Two electrons in an oblate quantum dot

Two electrons in a trap with frequencies 1, 1 and 2 have the relative Hamiltonian H = p² + ¼[x² + y² + 4z²] + λ/r on ℝ³, in oscillator units, with λ = 6. E₁ ≤ E₂ ≤ … are its singlet levels that are odd in z, with angular momentum 1 about that axis.

Bounds, including ρ, are rounded outwards (lower ones down, upper ones up). Gaps come from the printed numbers.

At λ = 0, the levels 2(i + ½) + (j + 1), with i odd and j = 1, 3, …, begin with 5 at (1, 1), 7 at (1, 3), 9 at (1, 5), 9 at (3, 1), 11 at (1, 7), 11 at (3, 3) and 13 at (1, 9). The tangent 6/r ≥ 9/2.77 − 3r²/2.77³ takes 0.5646 off each squared trap frequency, leaving modes 1.85348 and 0.65985. So E₁ ≥ 7.349 from 3.24910 + 1.5 × 1.85348 + 2 × 0.65985 and E₂ ≥ 8.668 from 3.24910 + 1.5 × 1.85348 + 4 × 0.65985.

Trial functions are rᵏ Y(l, m = 1) exp(−0.35r²), with θ the angle from the z axis and |l| ≤ k ≤ D. H sends rᵏ to [l(l + 1) − k(k + 1)]rᵏ⁻² + λrᵏ⁻¹ + (1.4k + 2.1)rᵏ + (−0.24 + 0.75 cos²θ)rᵏ⁺², and between l = 2, 4 and 6, cos²θ has diagonal 3/7, 37/77, 27/55 and couplings √(8/147) and √(280/4719).

Levels rise with λ, and if Eₙ₊₁ ≥ ρ, a state with mean η < ρ and variance σ² proves Eₙ ≥ η − σ²/(ρ − η). So start from E₇ ≥ 13, and raise λ while the Ritz value of E₆ (D = 28) stays under that.
λ | Ritz values just below η | η − σ²/(ρ − η) | from here on
5.4 | 9.11, 10.88, 11.16, 12.69 | 12.9568 − (9.5×10⁻⁹)/(13 − 12.9568) | E₆ ≥ 12.956
6 | 7.62, 9.33, 11.08, 11.39 | 12.8782 − (1.0×10⁻⁸)/(12.956 − 12.8782) | E₅ ≥ 12.878
6 | 7.62, 9.33, 11.08 | 11.3863 − (9.3×10⁻¹¹)/(12.878 − 11.3863) | E₄ ≥ 11.386

At λ = 6, take ρ = 11.386. On the lowest three Ritz vectors, each negative eigenvalue μ of H − ρ against (H − ρ)² gives one of Lehmann's lower bounds ρ + 1/μ, from E₃ down. E₁'s gap is relative to its Coulomb shift 2.62.
D | functions | E₃ | E₂ | E₁ | σ² for E₁ | gap | time
4 | 4 | [8.46, 12.10] | [7.36, 10.36] | ≤ 7.744 | 0.45 | – | 6 ms
6 | 9 | [9.09, 11.48] | [7.59, 9.58] | ≤ 7.635 | 0.10 | – | 10 ms
8 | 16 | [9.35, 11.27] | [7.61, 9.38] | [6.52, 7.62] | 0.015 | 42% | 10 ms
12 | 36 | [10.81, 11.09] | [9.3284, 9.3320] | [7.617297, 7.617332] | 0.00012 | 0.0013% | 20 ms
16 | 64 | [11.0732, 11.0780] | [9.331396, 9.331421] | [7.61732326, 7.61732341] | 5.3×10⁻⁷ | 5.7×10⁻⁶% | 40 ms
24 | 144 | [11.07782731, 11.07782751] | [9.331418110, 9.331418112] | [7.617323376, 7.617323377] | 4.0×10⁻¹² | 3.8×10⁻⁸% | 0.10 s
For E₁ alone, ρ = 8.668 would have served too. E₁'s trial state has weights 0.7853, 0.1904, 0.0223, 0.0018, 0.0001 in l = 2, 4, 6, 8, 10, and under 0.0001 in each other l.